Counting the vibrational levels of ⁴⁰Ca²⁺–⁴⁰Ar

Let ρ = r/(2.8 Å) > 0 be the scaled separation in ⁴⁰Ca²⁺–⁴⁰Ar, and u = 1/ρ. Without rotation, in cm⁻¹,

H = −B d²/dρ² + V, B = 0.1076, V = −6100u⁴ + 3390u⁶ − 37910u⁸ + 64490u¹⁰ − 36950u¹² + 7280u¹⁴.

B belongs to the reduced mass 19.98 daltons. V was fitted to counterpoise-corrected CCSD(T) energies in a diffuse triple-zeta basis from 2.2 to 7.1 Å (rms error 0.5% of the depth), so its coefficients are not the true long-range constants. The rounded numbers define H, whose continuum starts at 0.

Bound the number N of negative eigenvalues, and the scattering length of this model. All claims are about this model, not about experiment.

Bounds on the scattering length, and figures marked "at least" or "at most", are rounded outwards (lower ones down, upper ones up).

The substitution ψ(ρ) = ρφ(u) turns ⟨H⟩/B into ∫(φ′² + qφ²)du, where bound states have φ(0) = 0, and

q = V/(Bu⁴) ≈ −56690 + 31510u² − 352300u⁴ + 599300u⁶ − 343400u⁸ + 67660u¹⁰.

The long tail is now a finite well, since q ≥ 0 beyond u ≈ 1.24173. Bargmann's bound is the integral of u|q| over that well, about 43706.41 − 18725.89 + 215259.76 − 423467.66 + 299288.36 − 75767.52 = 40293.46, so N ≤ 40293.

The curve Au⁶ − Cu⁴ is solvable at zero energy, by u·exp(−√(A/B)u²/2) times Laguerre polynomials, and gains a level each time C/√(AB) passes 3, 7, 11, …. It lies under V for A = 7600 and C = 13540, as 7440 − 4210u² − 37910u⁴ + 64490u⁶ − 36950u⁸ + 7280u¹⁰ ≥ 0. Then C/√(AB) = 473.48, so N ≤ 118.

By Sturm's oscillation theorem, N is the number of nodes of the solution of φ″ = qφ that decays into the repulsive wall; it need not vanish at u = 0. Enclose q between staircases and integrate from a point beyond which q ≥ 0. The higher staircase, started with φ = 0, raises H and can only lose nodes. The lower one, started with φ′ = 0, can only gain them. On 4 steps of 0.32, with the phase 0.32√(−q) of each step in units of π:

u | q at most | phase | nodes so far | q at least | phase | nodes so far
1.28 to 0.96 | 9500 | – | 0 | −60600 | 25.07 | 25
0.96 to 0.64 | −60500 | 25.05 | 25 | −74500 | 27.80 | 53
0.64 to 0.32 | −56500 | 24.21 | 49 | −70600 | 27.06 | 80
0.32 to 0 | −55900 | 24.08 | 73 | −56700 | 24.25 | 104

These staircases give 73 ≤ N ≤ 104. Once the two counts agree, no level crosses zero between the staircases, and the scattering length −2.8φ′(0)/φ(0) Å lies between theirs. Starting from u = 1.4:

steps | N | scattering length (Å) | time
16 | 88 to 96 | no bound | 60 ms
64 | 91 to 93 | no bound | 300 ms
256 | 91 to 92 | no bound | 30 ms
1024 | 92 | [509, 1443] | 90 ms
4096 | 92 | [744, 933] | 300 ms
16384 | 92 | [809, 856] | 1.4 s
65536 | 92 | [826, 838] | 5.9 s

So ⁴⁰Ca²⁺–⁴⁰Ar has exactly 92 vibrational levels in this model. Bargmann's integral is 438 times that, and the solvable curve has 26 too many. The semiclassical count, the integer part of ∫√(−q)du/π + 1/4 = 92.215, is right. Gribakin and Flambaum's estimate of the length is −666.679 tan 91.7151869π = 831.2 Å, which is not excluded. Some other isotopes, with 65536 steps:

pair | B | semiclassical | N | scattering length (Å)
⁴⁰Ca²⁺–³⁶Ar | 0.1136 | 89.75 | 89 | [−667.2, −658.6]
⁴⁰Ca²⁺–³⁸Ar | 0.1104 | 91.04 | 91 | [4918, 5177]
⁴⁴Ca²⁺–³⁶Ar | 0.1087 | 91.75 | 91 | [−661.5, −652.7]
⁴²Ca²⁺–³⁸Ar | 0.1079 | 92.09 | 92 | [2342, 2404]

Gaps and ratios use the printed bounds unless stated. Intermediate decimals and uncertified values are each rounded from full precision.